Sharing out the kinetic energy in H₉⁸⁺ as a capped square prism

Nuclei 1–4 (charge 1) are at height z = 0.3, 0.42 from the z axis, at azimuths 0°, 90°, 180° and 270°; nuclei 5–8 (charge 1) are at height z = −0.3, 0.42 from the z axis, at azimuths 0°, 90°, 180° and 270°; nucleus 9 (charge 1) is at (0,0,1.02). They are held fixed. An electron in ℝ³, at distances r₁, …, r₉ from them, has H = −½Δ − 1/r₁ − … − 1/r₉ in atomic units. How well do fragments of fewer than 9 nuclei bound its ground energy E from below?

Bounds are rounded outwards (lower ones down, upper ones up). Gaps, and the percentages of them closed, come from the printed bounds.

The point group C₄v makes the sites within {1–4} and {5–8} equivalent. The distances are
site | to 1–4 | to 5–8 | to 9
1 | 0.594 (×2), 0.84 | 0.6, 0.844 (×2), 1.03 | 0.834
5 | 0.6, 0.844 (×2), 1.03 | 0.594 (×2), 0.84 | 1.39
9 | 0.834 (×4) | 1.39 (×4) | –

If H is an average of Hamiltonians with charges on fewer sites, E is at least the average of their ground energies, since H's ground state is a trial state for each of these fragments. If each fragment's weight is shared among its images under C₄v, it's enough to match the total charges 4 on {1–4}, 4 on {5–8} and 1 on {9}. Single atoms do best with charge 9 each and the weights 4/9, 4/9 and 1/9, which gives E ≥ −40.5. For more sites, a search with linear programs picks weights, and charges in steps of 0.5. Beyond pairs it skips some sets of sites, favouring the most spread out. Pairs are certified in spheroidal coordinates, larger fragments by Birman–Schwinger.

With nearest-neighbour pairs:
−½Δ − 4.5/r₁ − 4.5/r₂ (sites 0.594 apart) ≥ −19.50, weight 1/3
−½Δ − 4.5/r₁ − 4.5/r₉ (sites 0.834 apart) ≥ −16.60, weight 2/9
−½Δ − 4.5/r₅ − 4.5/r₆ (sites 0.594 apart) ≥ −19.50, weight 4/9
The charges add up: (1/3)(9) + (2/9)(4.5) = 4 on {1–4}; (4/9)(9) = 4 on {5–8}; (2/9)(4.5) = 1 on {9}. So E ≥ −(1/3)(19.50) − (2/9)(16.60) − (4/9)(19.50) ≥ −18.86.

With all pairs:
−½Δ − 4.5/r₁ − 4.5/r₃ (sites 0.84 apart) ≥ −16.55, weight 1/9
−½Δ − 4.5/r₁ − 4.5/r₇ (sites 1.03 apart) ≥ −15.12, weight 2/3
−½Δ − 4.5/r₅ − 4.5/r₉ (sites 1.39 apart) ≥ −13.58, weight 2/9
The charges add up: (1/9)(9) + (2/3)(4.5) = 4 on {1–4}; (2/3)(4.5) + (2/9)(4.5) = 4 on {5–8}; (2/9)(4.5) = 1 on {9}. So E ≥ −(1/9)(16.55) − (2/3)(15.12) − (2/9)(13.58) ≥ −14.94.

With triples:
−½Δ − 2.5/r₁ − 2.5/r₃ − 2.5/r₆ (sites 0.84, 0.844, 0.844 apart) ≥ −10.40, weight 2/21
−½Δ − 3/r₁ − 3/r₃ − 3/r₆ ≥ −13.33, weight 5/9
−½Δ − 3/r₁ − 3/r₆ − 3/r₈ (sites 0.844, 0.844, 0.84 apart) ≥ −13.33, weight 4/63
−½Δ − 3/r₅ − 3/r₇ − 3.5/r₉ (sites 0.84, 1.39, 1.39 apart) ≥ −11.67, weight 2/7
The charges add up: (2/21)(5) + (5/9)(6) + (4/63)(3) = 4 on {1–4}; (2/21)(2.5) + (5/9)(3) + (4/63)(6) + (2/7)(6) = 4 on {5–8}; (2/7)(3.5) = 1 on {9}. So E ≥ −(2/21)(10.40) − (5/9)(13.33) − (4/63)(13.33) − (2/7)(11.67) ≥ −12.58.

With quadruples:
−½Δ − 2.5/r₁ − 2.5/r₃ − 2.5/r₆ (sites 0.84, 0.844, 0.844 apart) ≥ −10.40, weight 10/19
−½Δ − 3/r₁ − 3/r₃ − 3/r₆ ≥ −13.33, weight 1/19
−½Δ − 2.5/r₁ − 3/r₆ − 3/r₈ − 2/r₉ (sites 0.844, 0.844, 0.834, 0.84, 1.39, 1.39 apart) ≥ −14.16, weight 2/19
−½Δ − 2.5/r₁ − 3/r₆ − 3/r₈ − 2.5/r₉ ≥ −14.62, weight 6/19
The charges add up: (10/19)(5) + (1/19)(6) + (2/19)(2.5) + (6/19)(2.5) = 4 on {1–4}; (10/19)(2.5) + (1/19)(3) + (2/19)(6) + (6/19)(6) = 4 on {5–8}; (2/19)(2) + (6/19)(2.5) = 1 on {9}. So E ≥ −(10/19)(10.40) − (1/19)(13.33) − (2/19)(14.16) − (6/19)(14.62) ≥ −12.29.

All 9 nuclei together, with 13 Sturmian shells each, give −11.3464 ≤ E ≤ −11.3436 in 1.5 s. Gaps are measured from −11.3436.
fragments | site sets tried | lower | gap/(−E) | previous gap closed | added time
atoms | 3 | −40.5 | 257% | – | –
nearest-neighbour pairs | 3 | −18.86 | 66% | 74% | 0.1 s
all pairs | 9 | −14.94 | 32% | 52% | 0.5 s
triples | 8 | −12.58 | 11% | 66% | 16 s
quadruples | 6 | −12.29 | 8.3% | 23% | 27 s

By weight, the chosen pairs are 1.09 apart, against 0.841 over all 36 pairs. Searching again without one pair and its equivalents takes −14.94 to −15.87 for {1,7}, −15.61 for {5,9} and −15.12 for {1,3}. The pair bound lets each fragment choose its own state, with these uncertified moments:
state | ⟨−½Δ⟩ | ⟨1/r⟩ at 1–4 | ⟨1/r⟩ at 5–8 | ⟨1/r⟩ at 9
{1,3}, charges 4.5, 4.5 | 8.94 | 2.83 | – | –
{1,7}, charges 4.5, 4.5 | 8.86 | 2.66 | 2.66 | –
{5,9}, charges 4.5, 4.5 | 9.37 | – | 2.55 | 2.55
all 9 | 3.1 | 1.73 | 1.61 | 1.05
On average they pay 8.98 of kinetic energy for 23.9 of attraction, where the real state pays 3.1 for 14.4.